Freezing one spin at a time: a lower bound for a 12-site piece of the triangular lattice in the Hubbard model

The sites, with one orbital each, lie on a triangular grid:

     1   2
   3       4   5   6
 7   8   9      10
  11  12

The 17 nearest-neighbour bonds are 1–2, 4–5–6, 7–8–9, 11–12, 1–3, 2–4, 3–7, 3–8, 4–9, 5–10, 6–10, 7–11, 8–11, 8–12 and 9–12. The Hamiltonian is H = −t Σ hᵢⱼ + U Σ nᵢ↑nᵢ↓, where hᵢⱼ = Σσ (c†ᵢσ cⱼσ + h.c.) hops along a bond. Here t = 1 and U = 6, so energies are in units of t.

We bound E₀, the lowest energy of this finite lattice model with 14 electrons, from below using only 12×12 matrices.

Bounds are rounded outwards (lower ones down, upper ones up), unless marked “about”. Gaps and percentages come from the printed numbers.

The one-electron levels are −3.302, −2.266, −1.518, −1.374, −0.106, −0.090, 0.867, 1, 1.328, 1.542, 1.666 and 2.254, so 14 free electrons close a shell below a gap of 0.133. Minimizing the one-body part and the interaction separately gives about −3.58. From above, the best determinant found, with Sᶻ = 2, gives 4.869 and a Lanczos vector of spin 1 over 627,264 determinants gives E₀ ≤ 3.331, a correlation energy of 1.538.

Every multiplet has a state with seven electrons of each spin. Write H = H↑ + H↓, where H↑ has the up spins' one-body terms and half of the interaction. The down electrons don't move in H↑ (a Falicov–Kimball model), so its minimum is found by freezing them on seven sites, raising those by 3, and filling the lowest seven levels. H↓ has the same minimum. There are 792 patterns, in 582 symmetry classes, and all were bounded in interval arithmetic in 0.03 s. These are the lowest eight and the highest two. A bond is cut if just one of its ends holds a frozen electron.

frozen on | equivalent patterns | bonds cut | moving electrons there | energy ≥
{3, 5, 6, 7, 8, 10, 11} | 1 | 5 | 2.23 | 0.5923
{5, 6, 8, 9, 10, 11, 12} | 1 | 5 | 2.22 | 0.6129
{3, 5, 6, 8, 9, 10, 12} | 1 | 7 | 2.32 | 0.6199
{3, 5, 6, 7, 8, 9, 10} | 1 | 7 | 2.31 | 0.6285
{5, 6, 7, 8, 10, 11, 12} | 1 | 5 | 2.24 | 0.6338
{3, 5, 6, 7, 8, 10, 12} | 1 | 7 | 2.33 | 0.6621
{5, 6, 7, 8, 9, 10, 12} | 1 | 7 | 2.33 | 0.6697
{1, 5, 6, 8, 9, 10, 12} | 1 | 8 | 2.31 | 0.6755
{1, 2, 6, 9, 10, 11, 12} | 1 | 9 | 2.50 | 1.9941
{1, 2, 6, 7, 10, 11, 12} | 1 | 9 | 2.49 | 2.0158

With {3, 5, 6, 7, 8, 10, 11} frozen, the filled levels are −2.134, −1.351, −0.581, 0.790, 0.874, 1.249 and 1.745, and the next is 3.316. Before rounding, the filled levels add up to the table's first energy, so E₀ ≥ 2×0.5923 = 1.1846. That closes 69% of the distance from −3.58 to the upper bound and leaves 140% of the correlation energy.

Nothing yet makes the frozen and the moving electrons share one density, as the two spins do at Sᶻ = 0 in any multiplet. Adding Σ wᵢ(nᵢ↑ − nᵢ↓) to H↑ and subtracting it from H↓ leaves H unchanged, and keeps the halves mirror images. A moving electron now pays wᵢ and a frozen one −wᵢ. The table gives mean densities per spin and site for the pattern above, each rounded on its own, and tuned values of w, with w₁ = 0.

equivalent sites | frozen | moving | trial state | w
1 | 0 | 0.94 | 0.55 | 0
2 | 0 | 0.99 | 0.56 | 0.01
3 | 1 | 0.27 | 0.57 | −0.07
4 | 0 | 0.95 | 0.59 | −0.04
5 | 1 | 0.33 | 0.61 | −0.23
6, 10 | 1 | 0.36 | 0.61 | 0.02
7 | 1 | 0.38 | 0.59 | −0.04
8 | 1 | 0.30 | 0.55 | −0.32
9 | 0 | 0.96 | 0.58 | −0.05
11 | 1 | 0.22 | 0.59 | −0.01
12 | 0 | 0.93 | 0.58 | −0.05

lowest patterns now | bonds cut | filled levels' sum ≥ | Σw over the pattern | energy ≥
{1, 3, 4, 7, 8, 11, 12} | 6 | 0.3600 | −0.53 | 0.8900
{1, 2, 4, 7, 8, 11, 12} | 7 | 0.4402 | −0.45 | 0.8902
{3, 5, 6, 7, 8, 10, 11} | 5 | 0.2658 | −0.63 | 0.8958
{2, 4, 5, 6, 7, 9, 10} | 6 | 0.5874 | −0.31 | 0.8974
{2, 4, 5, 6, 9, 10, 11} | 6 | 0.6175 | −0.28 | 0.8975
{1, 4, 5, 6, 9, 10, 11} | 8 | 0.6078 | −0.29 | 0.8978

So E₀ ≥ 2×0.8900 = 1.7800, and the gap shrinks by 28%, to 101% of the correlation energy. For other U and electron numbers N the same steps give:

U | N | a lowest pattern at w = 0 | bonds cut | E₀ ≥ | with tuned w | E₀ ≤ (determinant)
−4 | 14 | {1, 3, 4, 6, 9, 10, 11} | 12 | −36.655 | −36.310 | −34.207
0.5 | 14 | {3, 6, 7, 8, 9, 10, 12} | 7 | −13.788 | −13.621 | −13.486
2 | 14 | {2, 3, 5, 7, 8, 9, 12} | 10 | −8.994 | −8.601 | −7.633
4 | 14 | {3, 5, 6, 8, 9, 10, 12} | 7 | −3.580 | −3.023 | −0.572
8 | 14 | {3, 5, 6, 7, 8, 10, 11} | 5 | 5.548 | 6.248 | 9.447
16 | 14 | {3, 5, 6, 7, 8, 10, 11} | 5 | 22.157 | 23.003 | 26.108
6 | 8 | {6, 7, 11, 12} | 7 | −13.246 | −12.646 | −9.710
6 | 10 | {1, 6, 7, 10, 12} | 10 | −11.266 | −10.950 | −8.073
6 | 12 | {1, 4, 6, 7, 8, 12} | 14 | −7.561 | −7.196 | −4.504
6 | 16 | {3, 4, 5, 7, 8, 9, 11, 12} | 4 | 12.012 | 12.838 | 15.301
6 | 18 | {1, 3, 4, 5, 7, 8, 9, 11, 12} | 4 | 25.550 | 26.351 | 27.296
6 | 20 | {1, 2, 3, 4, 5, 6, 7, 8, 9, 11} | 5 | 40.265 | 40.623 | 41.211